Effective mass along ∇z from the ground state's density, in a hexagonal lattice with space group P6/m

In the infinite continuum, H = −∇² + (∇²√ρ)/√ρ has ground state √ρ, where

ρ = 1 + 0.2 C₁ − 0.3 C₂ + 0.15 C₃
C₁ = cos z
C₂ = [cos x + cos y + cos(x − y)] cos z
C₃ = cos(3x − y) + cos(2x − 3y) + cos(x + 2y)

The coordinates are the phases of the reciprocal basis vectors, in which ∇² = ∂x² + ∂x∂y + ∂y² + 0.5∂z². For small k along ∇z the lowest band is φ|k|². Bound φ = m/m*, which is also a mean-field condensate's superfluid fraction at this density.

Bounds are rounded outwards (lower ones down, upper ones up). Percentages come from the printed numbers.

For periodic u, the state √ρ exp(iκ(z + u)) has energy κ²J, where J = ⟨ρ|∇(z + u)|²⟩ is a mean over the cell. The best u is exact to order κ², so φ = min J/0.5. Subdividing the cell proves 0.12 ≤ ρ ≤ 2.16, so φ ≥ 0.12. By Cauchy–Schwarz, any conserved current also gives a lower bound. A uniform one gives φ ≥ 1/⟨1/ρ⟩ ≥ 0.84, and straight streamlines (Leggett) the mean of each line's harmonic mean, φ ≥ 0.89. At fixed z, ρ averages to 1 + 0.2 cos z, so the best u(z) gives the harmonic mean of that, φ ≤ 0.980.

Any u has a residual r = ∇·ρ∇(z + u), and correcting it would lower J by exactly ⟨r (−∇·ρ∇)⁻¹ r⟩. Replacing ρ there by its extremes puts the minimum between J − R/0.12 and J − R/2.16, where R = ⟨r (−∇²)⁻¹ r⟩. These 13 waves are needed, with −∇²f = tf:

wave | t | mean square
f₁ = sin z | 0.5 | 1/2
f₂ = [cos x + cos y + cos(x − y)] sin z | 1.5 | 3/4
f₃ = sin 2z | 2 | 1/2
f₄ = [cos x + cos y + cos(x − y)] sin 2z | 3 | 3/4
f₅ = [cos(2x − y) + cos(x − 2y) + cos(x + y)] sin z | 3.5 | 3/4
f₆ = [cos 2x + cos 2y + cos(2x − 2y)] sin z | 4.5 | 3/4
f₇ = [cos(2x − y) + cos(x − 2y) + cos(x + y)] sin 2z | 5 | 3/4
f₈ = [cos 2x + cos 2y + cos(2x − 2y)] sin 2z | 6 | 3/4
f₉ = [cos(3x − y) + cos(2x − 3y) + cos(x + 2y)] sin z | 7.5 | 3/4
f₁₀ = [cos(3x − 2y) + cos(2x + y) + cos(x − 3y)] sin z | 7.5 | 3/4
f₁₁ = [cos 3x + cos 3y + cos(3x − 3y)] sin z | 9.5 | 3/4
f₁₂ = [cos(4x − 2y) + cos(2x − 4y) + cos(2x + 2y)] sin z | 12.5 | 3/4
f₁₃ = [cos(4x − y) + cos(3x − 4y) + cos(x + 3y)] sin z | 13.5 | 3/4

∇z·∇C₁ = −0.5 f₁, ∇z·∇C₂ = −0.5 f₂ and ∇z·∇C₃ = 0. So u = 0 has r = −0.1 f₁ + 0.15 f₂ and R = 0.1²×(1/2)/0.5 + 0.15²×(3/4)/1.5 ≈ 0.02125, giving 0.645 ≤ φ ≤ 0.981, which gains nothing from below. Next vary u in f₁ and f₂.

−∇·(C₁∇f₁) = (1/2) f₃
−∇·(C₂∇f₁) = (1/2) f₄
−∇·(C₃∇f₁) = (1/2) f₉
−∇·(C₁∇f₂) = f₄
−∇·(C₂∇f₂) = (3/4) f₃ + (3/4) f₄ + (5/4) f₇ + (3/4) f₈
−∇·(C₃∇f₂) = −(1/2) f₅ − (1/4) f₆ + (1/2) f₁₀ + f₁₁ + (7/4) f₁₂ + 2 f₁₃

With coefficients c₁ and c₂, J = 0.5 + 0.1 c₁ − 0.225 c₂ + 0.25 c₁² + 1.125 c₂². Near its minimum, u = −0.2 f₁ + 0.1 f₂ has J ≈ 0.4788 and
r = 0.0425 f₃ − 0.0275 f₄ + 0.0075 f₅ + 0.00375 f₆ + 0.0375 f₇ + 0.0225 f₈ + 0.015 f₉ − 0.0075 f₁₀ − 0.015 f₁₁ − 0.02625 f₁₂ − 0.03 f₁₃.
Then R ≈ 0.00107 (its largest parts being 42% from f₃, 20% from f₇ and 18% from f₄), so 0.939 ≤ φ ≤ 0.957. The best u has the symmetry of ∇z·∇ρ, and all such waves up to a cutoff give:

symmetrized waves in u | J/0.5 ≤ | φ ≥ | φ ≤ | width/(1 − φ) | time
2 with t ≤ 1.5 | 0.958 | 0.939 | 0.957 | 40% | 6 ms
5 with t ≤ 3.5 | 0.9562 | 0.9482 | 0.9558 | 17% | 1 ms
13 with t ≤ 7.5 | 0.9554 | 0.9529 | 0.9553 | 5.3% | 6 ms
30 with t ≤ 13.5 | 0.95509 | 0.95461 | 0.95506 | 1.0% | 1 ms
67 with t ≤ 24.5 | 0.955024 | 0.954928 | 0.955018 | 0.20% | 1 ms
148 with t ≤ 41 | 0.9550099 | 0.9549994 | 0.9550093 | 0.022% | 8 ms
326 with t ≤ 70 | 0.9550082 | 0.9550070 | 0.9550081 | 0.0024% | 17 ms

So 1.0471115 ≤ m*/m ≤ 1.0471128. Second order in ρ − 1 gives 1 − 0.02125/0.5, which is provably too high, by about 5.5% of 1 − φ. Along ∇x, φ lies in [0.9559, 0.9567], so that direction is lighter.

Changing the modulation gives:

ρ | second order | certified φ
1 + 0.1 C₁ − 0.15 C₂ + 0.075 C₃ | 0.9894 | [0.9892, 0.9893]
1 − 0.3 C₂ + 0.15 C₃ | 0.9775 | [0.9758, 0.9759]
1 + 0.2 C₁ + 0.15 C₃ | 0.9800 | [0.9797, 0.9798]
1 + 0.2 C₁ − 0.3 C₂ | 0.9575 | [0.9554, 0.9555]